Stability against breakup of charges (+4, −1, −1, −2) of masses (5, 5, 1, 1)

Four point charges move in continuous three-dimensional space, with H = Σ pᵢ²/2mᵢ + Σᵢ<ⱼ qᵢqⱼ/rᵢⱼ and ħ = 1. Particles 1 to 4 have charges +4, −1, −1, −2 and masses 5, 5, 1, 1. E is the bottom of the spectrum, at zero total momentum. Labels such as 12 name groups of particles. Is there a bound state, and by how much?

All bounds are rounded outwards (lower ones down, upper ones up). Percentages come from the printed numbers and, except the first trial function's, are rounded down.

By the HVZ theorem the continuum starts at the lowest breakup into two fragments. A trial energy proves binding only against lower bounds on those. A fragment with no attraction counts as 0, and a pair with attraction −g/r and ν = 1/mᵢ + 1/mⱼ has −g²/(2ν). Triples are bounded below by a verified local energy (Barta) or by their pairs. Upper bounds come from Gaussians or from their own breakups. Rounded outwards:
12: g = 4, ν = 0.4, energy −20
13: g = 4, ν = 1.2, energy [−6.667, −6.666]
14: g = 8, ν = 1.2, energy [−26.667, −26.666]
123: [−24.179, −24.137], at least 20% below its pair 12
124: [−37.772, −37.693], at least 41% below its pair 14
134: [−28.794, −28.722], at least 7.7% below its pair 14

The breakups are:
fragments | their charges | energy
124 + 3 | +1, −1 | [−37.772, −37.693]
134 + 2 | +1, −1 | [−28.794, −28.722]
14 + 23 | +2, −2 | [−26.667, −26.666]
123 + 4 | +2, −2 | [−24.179, −24.137]
12 + 34 | +3, −3 | −20
13 + 24 | +3, −3 | [−6.667, −6.666]
234 + 1 | −4, +4 | 0
The lowest is 124 + 3. If the lowest breakup has oppositely charged fragments, their 1/r tail binds them. Here every breakup is of that type. So the system is bound whatever a trial function gives.

A first trial function is exp(−Σ aᵢⱼrᵢⱼ²), with a₁₂ = 25, a₁₃ = 0.23, a₁₄ = 8.9 and the rest zero. Its kinetic energy is (3/2)Σaν ≈ (3/2)(25 × 0.4 + 0.23 × 1.2 + 8.9 × 1.2) ≈ 31.4. Each ⟨1/r⟩ is √(8/(πΩ)), where Ω is the pair's resistance in a network of conductances aᵢⱼ: Ω₁₂ = 0.04000, Ω₁₃ = 4.348, Ω₁₄ = 0.1124, Ω₂₃ = 4.388, Ω₂₄ = 0.1524, Ω₃₄ = 4.460. The potential energy is −4 × 7.979 − 4 × 0.7653 − 8 × 4.760 + 0.7618 + 2 × 4.088 + 2 × 0.7556 ≈ −62.6. The total, about −31.2, is 17% short of −37.772.

Sums of such Gaussians, with every aᵢⱼ locally optimized as a random search adds terms, under a growing cap on their widths, give in ball arithmetic the upper bounds U. Margins are relative, and rounded down.
Gaussians | U | margin below −37.772 | below −37.693 (no proof) | seconds
1 | −31.4 | −16.9% | −16.7% | 0.02
3 | −36.6 | −3.11% | −2.90% | 0.07
8 | −37.9 | 0.338% | 0.549% | 0.2
20 | −38.188 | 1.10% | 1.31% | 0.8
60 | −38.276 | 1.33% | 1.54% | 2.1
200 | −38.284 | 1.35% | 1.56% | 9.9

U first passes −37.772 with eight Gaussians. The system is bound, by at least 0.512. A separate splitting of H into triples gives E ≥ −38.53, so the binding energy is at most 0.837.

In the last trial state (⟨1/r⟩ is rounded so as to raise the energy, and ⟨r⟩ is uncertified):
pairs | qᵢqⱼ | ⟨1/r⟩ | ⟨r⟩ | ⟨r⟩ of the pair alone
12 | −4 | 9.2562 | 0.166 | 0.150
13 | −4 | 1.2517 | 1.29 | 0.450
14 | −8 | 5.8437 | 0.263 | 0.225
23 | +1 | 1.2102 | 1.30 | –
24 | +2 | 4.3683 | 0.311 | –
34 | +2 | 1.1333 | 1.33 | –